Ranking 4 shapes of H₈⁷⁺

Shape I: Sites 1–8 are fixed at (0,3,1), (1,0,2), (1,2,0), (1,4,2), (2,1,1), (2,3,3), (3,2,2) and (4,3,1), in units of 2.2/√3.
Shape II: Sites 1–8 are fixed at (0,2,2), (1,1,1), (1,3,3), (2,0,2), (2,2,0), (2,4,2), (3,1,3) and (4,2,2), in units of 2.2/√3.
Shape III: Sites 1–8 are fixed at (0,3,1), (1,0,2), (1,2,0), (1,4,2), (2,1,1), (3,2,2), (4,1,3) and (4,3,1), in units of 2.2/√3.
Shape IV: Sites 1–8 are fixed at (0,4,1), (1,1,2), (1,3,0), (2,0,3), (2,2,1), (3,1,0), (3,3,2) and (4,2,3), in units of 2.2/√3.
Each site holds a proton. An electron in ℝ³ has H = −½Δ − Σ Zᵢ/rᵢ in atomic units, Zᵢ being the 8 charges and rᵢ its distances to them. How do I, II, III and IV rank by the ground energy E, and by E + U with the nuclear repulsion U?

Bounds are rounded outwards (lower ones down, upper ones up). Differences and the percentage come from the printed bounds.

First, each one's point group, its repulsion, and the upper bound from an atomic orbital exp(−Zᵢrᵢ) on the best site:
I (C₂): U = 8/2.2 + 10/√(38.72/3) + 7/√(53.24/3) + 2/√(77.44/3) + 1/√(91.96/3) is in [8.65579, 8.65580]. Site 5 feels the potential 3/2.2 + 3/3.59 + 1/4.21 ≈ 2.44, and gives E ≤ −2.87.
II (Cs): U = 7/2.2 + 11/√(38.72/3) + 8/√(53.24/3) + 2/√(77.44/3) is in [8.53635, 8.53636]. Site 2 feels the potential 3/2.2 + 2/3.59 + 2/4.21 ≈ 2.40, and gives E ≤ −2.83.
III (C₁): U = 7/2.2 + 9/√(38.72/3) + 6/√(53.24/3) + 2/√(77.44/3) + 3/√(91.96/3) + 1/√38.72 is in [8.20745, 8.20746]. Site 5 is as in I.
IV (Cs): U = 7/2.2 + 10/√(38.72/3) + 6/√(53.24/3) + 3/√(91.96/3) + 2/√38.72 is in [8.25286, 8.25287]. Site 5 feels the potential 4/2.2 + 3/3.59 ≈ 2.65, and gives E ≤ −3.07.

By Lieb's monotonicity theorem, E can't fall if none of the 28 distances shrinks.
E(I) ≤ E(III): sending I's sites 1–8 to III's 1, 2, 3, 4, 5, 7, 6, 8 stretches R₁₆ from 3.59 to 6.22, R₃₆ from 4.21 to 5.54 and R₄₆ from 2.2 to 5.54.

Write E = −k²/2. Relative to −½Δ + k²/2, each k/rᵢ has the eigenvalue 1/n on the nth shell of Sturmians (hydrogen orbitals with exponent k) about its site. Raising these to 1/(N+1) past shell N can only strengthen the attraction, and dropping them only weaken it, so finite matrices enclose E (Birman–Schwinger). The table has these enclosures, and how many of the 6 pairs they order.
N | I | II | III | IV | by E | by E+U | time
2 | [−5.59, −1.58] | [−5.59, −1.54] | [−5.59, −1.52] | [−5.59, −1.55] | 0 | 0 | 0.2 s
4 | [−3.39, −2.61] | [−3.35, −2.56] | [−3.36, −2.45] | [−3.41, −2.53] | 0 | 0 | 0.3 s
7 | [−3.174, −3.122] | [−3.109, −3.053] | [−3.101, −3.032] | [−3.183, −3.119] | 4 | 4 | 1.5 s

N = 7 leaves open I/IV, II/III in E, and I/II, III/IV in E + U. The ground state is invariant under its point group, and the same shells give a floor ρ under the second invariant level. So an invariant Gaussian trial function with variance σ² has Temple's E ≥ ⟨H⟩ − σ²/(ρ − ⟨H⟩).
I: 452 functions (44 s) give E ≤ ⟨H⟩ ≤ −3.154424 and σ² ≤ 5.79×10⁻⁵; with ρ = −2.85, E(I) ≥ −3.154424 − 5.79×10⁻⁵/0.304424 ≥ −3.15462.
II: 503 functions (47 s) give E ≤ ⟨H⟩ ≤ −3.088703 and σ² ≤ 4.28×10⁻⁵; with ρ = −2.78, E(II) ≥ −3.088703 − 4.28×10⁻⁵/0.308703 ≥ −3.08885.
III: 904 functions (87 s) give E ≤ ⟨H⟩ ≤ −3.077811 and σ² ≤ 5.23×10⁻⁵; with ρ = −2.81, E(III) ≥ −3.077811 − 5.23×10⁻⁵/0.267811 ≥ −3.07801.
IV: 554 functions (65 s) give E ≤ ⟨H⟩ ≤ −3.162037 and σ² ≤ 5.58×10⁻⁵; with ρ = −2.71, E(IV) ≥ −3.162037 − 5.58×10⁻⁵/0.452037 ≥ −3.16217.

With the best bounds above, the differences in E are I − IV in [0.00741, 0.00775], II − I in [0.06557, 0.06592] and III − II in [0.01069, 0.01104]. So IV < I < II < III. The widest enclosure is 0.24% of the least difference between IV and III, 0.084027. Despite a smaller U, IV binds the electron better than I and IV binds the electron better than II. The single orbitals wrongly put III below II. The differences in E + U are III − IV in [0.03860, 0.03896], II − III in [0.31785, 0.31822] and I − II in [0.05351, 0.05388]. So IV < III < II < I. IV beats III although its nuclei repel more.